Three lower bounds compared for a particle on the 4-sphere

(a) A particle on the unit 4-sphere has H = −∇² + V with V = −2 cos²θ − cos⁴θ (ħ²/2m = 1), where θ is the angle from a pole. E₀ is its lowest energy. Bound E₀ by a solvable potential, by a factorization and by Temple's inequality.
(b) As in (a), with V = −2 cos²θ − 2 cos⁴θ.

Bounds are rounded outwards (lower ones down, upper ones up), and energy variances are rounded up. Gaps, percentages and ratios of misses come from the rounded numbers as printed.

(a) The ground state has no node, so work among functions of θ alone. Here ∇²ψ = ψ″ + 3ψ′ cot θ, with weight sin³θ. With c = cos θ ∈ [−1, 1], V = −c⁴ − 2c².

Without V, level n is n(n + 3). Since
  V + 3 = −c⁴ − 2c² + 3 = (1 − c²)(c² + 3) ≥ 0
min–max gives E₀ ≥ −3.

For real W(θ), integrating ‖ψ′ + Wψ‖² by parts gives H = A†A + U, with A = d/dθ + W and U = V + div W − W², where div W = W′ + 3W cot θ. As A†A ≥ 0, E₀ ≥ inf U, and a number lies under U if the difference can be written with no negative term. With W = ac sin θ, U = (a² − 1)c⁴ + (−a² + 5a − 2)c² − a, and inf U is largest near a = 0.600. For W = (3c/5) sin θ,
  div W = 3c² − 3/5 and W² = 9c²/25 − 9c⁴/25
  U = −16c⁴/25 + 16c²/25 − 3/5
  U + 3/5 = 16c²/25 − 16c⁴/25 = (16/25)c²(1 − c²) ≥ 0
so E₀ ≥ −3/5 = −0.6.

Let E₁ be the next level in this sector. Without V, level n is n(n + 3). Since
  V + 3 = −c⁴ − 2c² + 3 = (1 − c²)(c² + 3) ≥ 0
min–max gives E₁ ≥ 4 − 3 = 1. If E₁ ≥ ρ, then (H − E₀)(H − ρ) ≥ 0, so a state of mean energy η < ρ and variance σ² gives Temple's bounds η − σ²/(ρ − η) ≤ E₀ ≤ η.

For ψ = 1 + c²/3, (H + 1)ψ = −c⁶/3 − 5c⁴/3 + 5c²/3 + 1/3. Averaging over the normalized measure, ⟨cⁿ⁺²⟩/⟨cⁿ⟩ = (n + 1)/(n + 5) and odd moments vanish, so ⟨c²⟩ = 1/5, ⟨c⁴⟩ = 3/35, ⟨c⁶⟩ = 1/21, ⟨c⁸⟩ = 1/33, ⟨c¹⁰⟩ = 3/143 and ⟨c¹²⟩ = 1/65. Then
  ‖ψ‖² = ⟨c⁴/9 + 2c²/3 + 1⟩ = 1/105 + 2/15 + 1 = 8/7
  (ψ, (H + 1)ψ) = ⟨−c⁸/9 − 8c⁶/9 − 10c⁴/9 + 16c²/9 + 1/3⟩ = −1/297 − 8/189 − 2/21 + 16/45 + 1/3 = 5696/10395
  ‖(H + 1)ψ‖² = ⟨c¹²/9 + 10c¹⁰/9 + 5c⁸/3 − 52c⁶/9 + 5c⁴/3 + 10c²/9 + 1/9⟩ = 1/585 + 10/429 + 5/99 − 52/189 + 1/7 + 2/9 + 1/9 = 37376/135135
so η = −1 + (5696/10395)/(8/7) = −773/1485 and σ² = (37376/135135)/(8/7) − (712/1485)² < 0.0122. Thus E₀ ≥ −773/1485 − 0.0122/(1 + 773/1485) > −0.5286.

So −0.5286 ≤ E₀ ≤ −0.5205, a gap of 0.33% of the zero-point energy (2.48). Numerically (uncertified) E₀ ≈ −0.52113. On the same scale the lower bounds −3.0000, −0.6000 and −0.5286 miss it by 100%, 3.2% and 0.30%, and the upper by 0.025%. Here Temple's inequality comes 0.07887/0.00747 ≈ 11 times closer than the factorization.

(b) With c = cos θ ∈ [−1, 1], V = −2c⁴ − 2c².

Without V, level n is n(n + 3). Since
  V + 4 = −2c⁴ − 2c² + 4 = (1 − c²)(2c² + 4) ≥ 0
min–max gives E₀ ≥ −4.

With W = (bc³ + ac) sin θ, U = b²c⁸ + (2ab − b²)c⁶ + (a² − 2ab + 7b − 2)c⁴ + (−a² + 5a − 3b − 2)c² − a, and inf U is largest near a = 0.633 and b = 0.232. For W = (7c³/30 + 19c/30) sin θ,
  div W = 49c⁴/30 + 37c²/15 − 19/30 and W² = −49c⁸/900 − 217c⁶/900 − 19c⁴/180 + 361c²/900
  U = 49c⁸/900 + 217c⁶/900 − 47c⁴/180 + 59c²/900 − 19/30
  U + 19/30 = c²(c² − 1/2)²(49c²/900 + 1753/7200) + (5/96)c²(c² − 3/10)² ≥ 0
so E₀ ≥ −19/30 > −0.6334.

Without V, level n is n(n + 3). Since
  V + 4 = −2c⁴ − 2c² + 4 = (1 − c²)(2c² + 4) ≥ 0
min–max gives E₁ ≥ 4 − 4 = 0.

For ψ = 1 + c²/3, (H + 1)ψ = −2c⁶/3 − 8c⁴/3 + 5c²/3 + 1/3. Averaging over the normalized measure, ⟨cⁿ⁺²⟩/⟨cⁿ⟩ = (n + 1)/(n + 5) and odd moments vanish, so ⟨c²⟩ = 1/5, ⟨c⁴⟩ = 3/35, ⟨c⁶⟩ = 1/21, ⟨c⁸⟩ = 1/33, ⟨c¹⁰⟩ = 3/143 and ⟨c¹²⟩ = 1/65. Then
  ‖ψ‖² = ⟨c⁴/9 + 2c²/3 + 1⟩ = 1/105 + 2/15 + 1 = 8/7
  (ψ, (H + 1)ψ) = ⟨−2c⁸/9 − 14c⁶/9 − 19c⁴/9 + 16c²/9 + 1/3⟩ = −2/297 − 2/27 − 19/105 + 16/45 + 1/3 = 296/693
  ‖(H + 1)ψ‖² = ⟨4c¹²/9 + 32c¹⁰/9 + 44c⁸/9 − 28c⁶/3 + c⁴ + 10c²/9 + 1/9⟩ = 4/585 + 32/429 + 4/27 − 4/9 + 3/35 + 2/9 + 1/9 = 27592/135135
so η = −1 + (296/693)/(8/7) = −62/99 and σ² = (27592/135135)/(8/7) − (37/99)² < 0.039. Thus E₀ ≥ −62/99 − 0.039/(62/99) > −0.6886.

So −0.6334 ≤ E₀ ≤ −0.6262, a gap of 0.21% of the zero-point energy (3.37). Numerically (uncertified) E₀ ≈ −0.62870. On the same scale the lower bounds −4.0000, −0.6334 and −0.6886 miss it by 100%, 0.14% and 1.8%, and the upper by 0.074%. Here the factorization comes 0.0599/0.0047 ≈ 13 times closer than Temple's inequality.